Glauber dynamics of the Ising antiferromagnet in a field on the square lattice with diagonals

Every site of the square lattice with diagonals (each site has 4 axial bonds and 4 diagonal bonds) has a spin + or −. A configuration's weight has a factor 3/4 per bond with equal spins and 5 per +. At rate 1 each site is redrawn given the rest. Bound the generator's least nonzero decay rate Δ, for all large periodic systems whose sides are multiples of 6 cells.

All bounds and ranges are rounded outwards (lower limits down, upper ones up). The percentage width comes from the printed bounds.

Dobrushin's bound. A one-site difference between two coupled copies heals at rate 1. It spreads to a neighbour no faster than its influence, the total variation by which it changes that neighbour's law. So Δ ≥ 1 − Σ influence. Throughout, outside neighbours are treated as independent, even if shared or adjacent, which only adds cases. A site's law, as one neighbour (the partner) changes, with one row for each value of its odds:
other neighbours | odds +:− without the partner | P(+) if the partner is +, − | influence (decimals rounded up)
axial bond:
axial +++, diagonal ++++ | 10935:16384 | 32805/98341, 3645/7741 | 0.1373
axial +++, diagonal +++− | 1215:1024 | 3645/7741, 405/661 | 0.1419
axial +++, diagonal ++−− | 135:64 | 405/661, 45/61 | 0.1250
axial +++, diagonal +−−− | 15:4 | 45/61, 5/6 | 35/366
axial +++, diagonal −−−− | 20:3 | 5/6, 80/89 | 35/534
axial ++−, diagonal −−−− | 320:27 | 80/89, 1280/1361 | 0.0417
axial +−−, diagonal −−−− | 5120:243 | 1280/1361, 20480/21209 | 0.0252
axial −−−, diagonal −−−− | 81920:2187 | 20480/21209, 327680/334241 | 0.0148
diagonal bond:
axial ++++, diagonal +++ | 10935:16384 | 32805/98341, 3645/7741 | 0.1373
axial ++++, diagonal ++− | 1215:1024 | 3645/7741, 405/661 | 0.1419
axial ++++, diagonal +−− | 135:64 | 405/661, 45/61 | 0.1250
axial ++++, diagonal −−− | 15:4 | 45/61, 5/6 | 35/366
axial +++−, diagonal −−− | 20:3 | 5/6, 80/89 | 35/534
axial ++−−, diagonal −−− | 320:27 | 80/89, 1280/1361 | 0.0417
axial +−−−, diagonal −−− | 5120:243 | 1280/1361, 20480/21209 | 0.0252
axial −−−−, diagonal −−− | 81920:2187 | 20480/21209, 327680/334241 | 0.0148
With the largest influences rounded up, 1 − (4·0.1419 + 4·0.1419) is about −0.14, so it fails.

Pairs. Minus the generator is a sum H of projectors hₓ = 1 − (conditional average over site x), which commute unless adjacent, so H² ≥ H + Σ{h,h′} over bonds. Also {h,h′} ≥ −c(h + h′), with c the two sites' maximal correlation given the rest. The largest distinct values:
bond | their odds without each other | joint weights | c²
axial | 1215:1024, 1215:1024 | [[1476225,1658880], [1658880,1048576]] | 0.02012
diagonal | 1215:1024, 1215:1024 | [[1476225,1658880], [1658880,1048576]] | 0.02012
So the largest c on each bond equals the largest influence, and this gains nothing on Dobrushin.

The coefficient of h may depend on the other sites, which h leaves alone. An exact check shows {h,h′} + ah + a′h′ ≥ 0 with these a, listed by the site's odds without its partner, for partner +, −:
axial bond: 10935:16384 → 0.118, 0.15; 81920:2187 → 0.014, 0.114; 1215:1024 → 0.114, 0.177; 5120:243 → 0.022, 0.133; 135:64 → 0.099, 0.188; 320:27 → 0.035, 0.151; 15:4 → 0.077, 0.183; 20:3 → 0.054, 0.168
diagonal bond: 10935:16384 → 0.118, 0.15; 81920:2187 → 0.014, 0.114; 1215:1024 → 0.114, 0.177; 5120:243 → 0.022, 0.133; 135:64 → 0.099, 0.188; 320:27 → 0.035, 0.151; 15:4 → 0.077, 0.183; 20:3 → 0.054, 0.168
Over its bonds, a site's a add up, in some of the tightest cases, to 4·0.099 + 2·0.177 + 2·0.099 = 0.948 amid axial ++++, diagonal ++−−; 0.177 + 3·0.099 + 0.177 + 3·0.099 = 0.948 amid axial +++−, diagonal +++−; 0.188 + 3·0.077 + 2·0.188 + 2·0.077 = 0.949 amid axial +++−, diagonal ++−−; 2·0.177 + 2·0.099 + 4·0.099 = 0.948 amid axial ++−−, diagonal ++++; 2·0.188 + 2·0.077 + 0.188 + 3·0.077 = 0.949 amid axial ++−−, diagonal +++−; 4·0.077 + 3·0.188 + 0.077 = 0.949 amid axial ++++, diagonal +−−−; 3·0.188 + 0.077 + 4·0.077 = 0.949 amid axial +−−−, diagonal ++++; 4·0.151 + 2·0.022 + 2·0.151 = 0.95 amid axial −−−−, diagonal ++−−. The largest possible sum is 0.95, so Δ ≥ 0.05.

Clusters. A semidefinite program shares the products in H² among the bonds and the connected sets of k sites, so that each set's Σb{h,h′} + Σah is ≥ 0 for every boundary. Then Δ ≥ 1 − Σa, summed over the sets that contain a site.
k | shapes | boundary cases | Δ ≥ (each a constant) | Δ ≥ (each a depends on the neighbours) | unknowns in the latter | seconds
2 | 2 | 72 | fails (≈ −0.13) | 0.0574 | 32 | 0.1
3 | 4 | 1220 | 0.364 | 0.422 | 224 | 6
Without the positive products of non-neighbours, k = 3 gives 0.422.

Upper bound. Δ ≤ ⟨H²⟩/⟨H⟩ for any test function. Take Σεₓuₓ, with u = 1, −1 on +, − and ε having phases in multiples of π/3 whose differences have mean cosine 0 on axial bonds and −1 on diagonal bonds (averaging over the pattern's symmetric images gives every such bond that mean). With dₓ = hₓuₓ, the ratio is 1 + 2Σ_bonds Re(ε*ε′)⟨dd′⟩/Σ_sites |ε|²⟨d²⟩. Each average lies between its extremes over all boundary conditions of a surrounding patch:
patch | ⟨d²⟩ | ⟨dd′⟩ axial | ⟨dd′⟩ diagonal | Δ ≤
14 sites (0.1 s) | 0.642 to 0.933 | 0.067 to 0.124 | 0.069 to 0.122 | 0.705
20 sites (3 s) | 0.679 to 0.891 | 0.07 to 0.115 | 0.071 to 0.115 | 0.682
Per cell, the last is 1 + (−4·0.071)/(0.891). So 0.422 ≤ Δ ≤ 0.682, a width of 38% of the upper bound.